Pairing of 4 active neutrons in orbits of a spherical Nilsson potential: quasi-spin bounds

Above a frozen core, the model keeps five levels (1d5/2, 0g7/2, 2s1/2, 1d3/2, 0h11/2) at ε = 0, 1, 2, 2.4, 3.5 MeV, with room for Ω = 3, 4, 1, 2, 6 time-reversed pairs. All 4 neutrons are paired (seniority 0). With p_j pairs in level j, and S₊ = Σ S_j₊ creating a pair in any state,
H = 2 p₂ + 4 p₃ + 4.8 p₄ + 7 p₅ − G S₊S₋, G = 1 MeV.
Bound the lowest energy E in this sector.

Bounds are rounded outwards (lower ones down, upper ones up), and the terms that go into them to the safe side. Gaps come from the printed numbers, unless stated otherwise.

The levels are quasi-spins 3/2, 2, 1/2, 1, 3, with S_j₊S_j₋ = p_j(Ω_j − p_j + 1). The Fermi sea p = (2, 0, 0, 0, 0) gives E ≤ 0 − 1·(2·2) = −4. The total quasi-spin is ≤ 8, so its Casimir gives S₊S₋ ≤ 2·15 = 30 and E ≥ 0 − 1·30 = −30. The state φ that attains 30 fills each level to 1/8, and has energy (1/8)·63.6 − 30 ≤ −22.05.

Cauchy–Schwarz. With weights w = 0.24, 0.276, 0.061, 0.116, 0.307 of sum 1, S₊S₋ ≤ Σ S_j₊S_j₋/w_j, so H ≥ Σ f_j(p_j) with convex f_j:
f₁ = −(1/0.24) p(4 − p), increments −12.50, −4.17, 4.17
f₂ = 2 p − (1/0.276) p(5 − p), increments −12.49, −5.25, 2.00, 9.25
f₃ = 4 p − (1/0.061) p(2 − p), increments −12.39
f₄ = 4.8 p − (1/0.116) p(3 − p), increments −12.44, 4.80
f₅ = 7 p − (1/0.307) p(7 − p), increments −12.54, −6.03, 0.49, 7.00, 13.51, 20.03
The 2 smallest increments end at −12.50 (next: −12.49) and give p = (1, 0, 0, 0, 1), so E ≥ −12.5 + 0 + 0 + 0 − 12.544 ≥ −25.05.

Cooper pairs as bosons. Since p_j ≥ S_j₊S_j₋/Ω_j, Cauchy–Schwarz shows that each pair has at least the energy z, for any z < 0 with G Σ Ω_j/(2ε_j − z) ≤ 1. At z = −12.497 that sum is 1·(3/12.497 + 4/14.497 + 1/16.497 + 2/17.297 + 6/19.497) < 1, so E ≥ 2·(−12.497) ≥ −25.00.

Two-level pieces. Write H as a sum of four pieces, each with one step of the spectrum and a share of G, so that E is at least the sum of their minima. With q pairs above level k, a piece is tridiagonal in q, for two quasi-spins that Perron–Frobenius makes maximal.
k | piece | quasi-spins | q | lowest ≥
1 | 2 q − 0.3 S₊S₋ | 3/2, 13/2 | 0 to 2 | −6.045
2 | 2 q − 0.3 S₊S₋ | 7/2, 9/2 | 0 to 2 | −7.138
3 | 0.8 q − 0.12 S₊S₋ | 4, 4 | 0 to 2 | −2.951
4 | 2.2 q − 0.28 S₊S₋ | 5, 3 | 0 to 2 | −7.163
Piece 1 has diagonal (−1.2, −2.8, −3.2) and off-diagonal −0.3·(√52, √72). Shifted by 6.045, its pivots are 4.85, 2.28, 0.0017 > 0.
Piece 2 has diagonal (−3.6, −2.8, −0.8) and off-diagonal −0.3·(√108, √112). Shifted by 7.138, its pivots are 3.54, 1.59, 0.0011 > 0.
Piece 3 has diagonal (−1.68, −1.12, −0.08) and off-diagonal −0.12·(√112, √112). Shifted by 2.951, its pivots are 1.27, 0.562, 0.0016 > 0.
Summing all four, E ≥ −23.297.

Barta. No off-diagonal element of H is positive, so E is at least the least local energy Hψ/ψ of any ψ > 0. With the amplitude Π x_j^p_j on each placement of the 2 pairs, Hψ/ψ = Σ 2ε_j p_j − G[2 + (Σ p_j/x_j)(Σ (Ω_j − p_j) x_j)]. For x = 1, 0.862, 0.7574, 0.7225, 0.641, the five lowest of the 14 fillings p and the highest are
(0, 2, 0, 0, 0): 4 − 1·(2 + 2.320186·10.7724) ≥ −22.994
(0, 0, 1, 1, 0): 8.8 − 1·(2 + 2.70439·11.0165) ≥ −22.993
(2, 0, 0, 0, 0): 0 − 1·(2 + 2·10.4964) ≥ −22.993
(0, 0, 0, 2, 0): 9.6 − 1·(2 + 2.76817·11.0514) ≥ −22.993
(0, 0, 0, 0, 2): 14 − 1·(2 + 3.12013·11.2144) ≥ −22.991
(1, 0, 0, 0, 1): 7 − 1·(2 + 2.56007·10.8554) ≥ −22.791
So E ≥ −22.994.

The projected BCS state (S₁₊ + 0.87 S₂₊ + 0.76 S₃₊ + 0.72 S₄₊ + 0.64 S₅₊)²|0⟩/2! has a squared norm of about 47.4, the t² coefficient of (1 + t)³ (1 + 0.7569 t)⁴ (1 + 0.5776 t) (1 + 0.5184 t)² (1 + 0.4096 t)⁶. It has ⟨p⟩ ≈ 0.576, 0.597, 0.116, 0.210, 0.502 and, from unrounded values, Σ 2ε_j⟨p_j⟩ ≤ 6.17832 and ⟨S₊S₋⟩ ≥ 29.10689, so E ≤ 6.17832 − 1·29.10689 ≤ −22.9285. Barta's least and greatest local energies Hψ/ψ for a converged ψ > 0 (14 components, 10 ms) give −22.9291 ≤ E ≤ −22.9290, with ⟨p⟩ ≈ 0.577, 0.591, 0.116, 0.212, 0.504. That upper bound is a gain of 18.929 MeV on the sea, of which this projected state misses 0.0026%.

The column G = 1 gives the gap from each lower bound above to −22.9290, as a share of that gain. The other two use their own gains, and retuned, unrounded bounds.
method | G = 0.25 | G = 1 | G = 4 | time
Casimir | 269% | 37% | 8.0% | <1 ms
Cauchy–Schwarz | 24% | 11% | 8.3% | 50 ms
bosons | 38% | 11% | 6.0% | 0.1 s
two-level pieces | 44% | 1.9% | 0.094% | 60 ms
Barta | 9.4% | 0.34% | 0.016% | 20 ms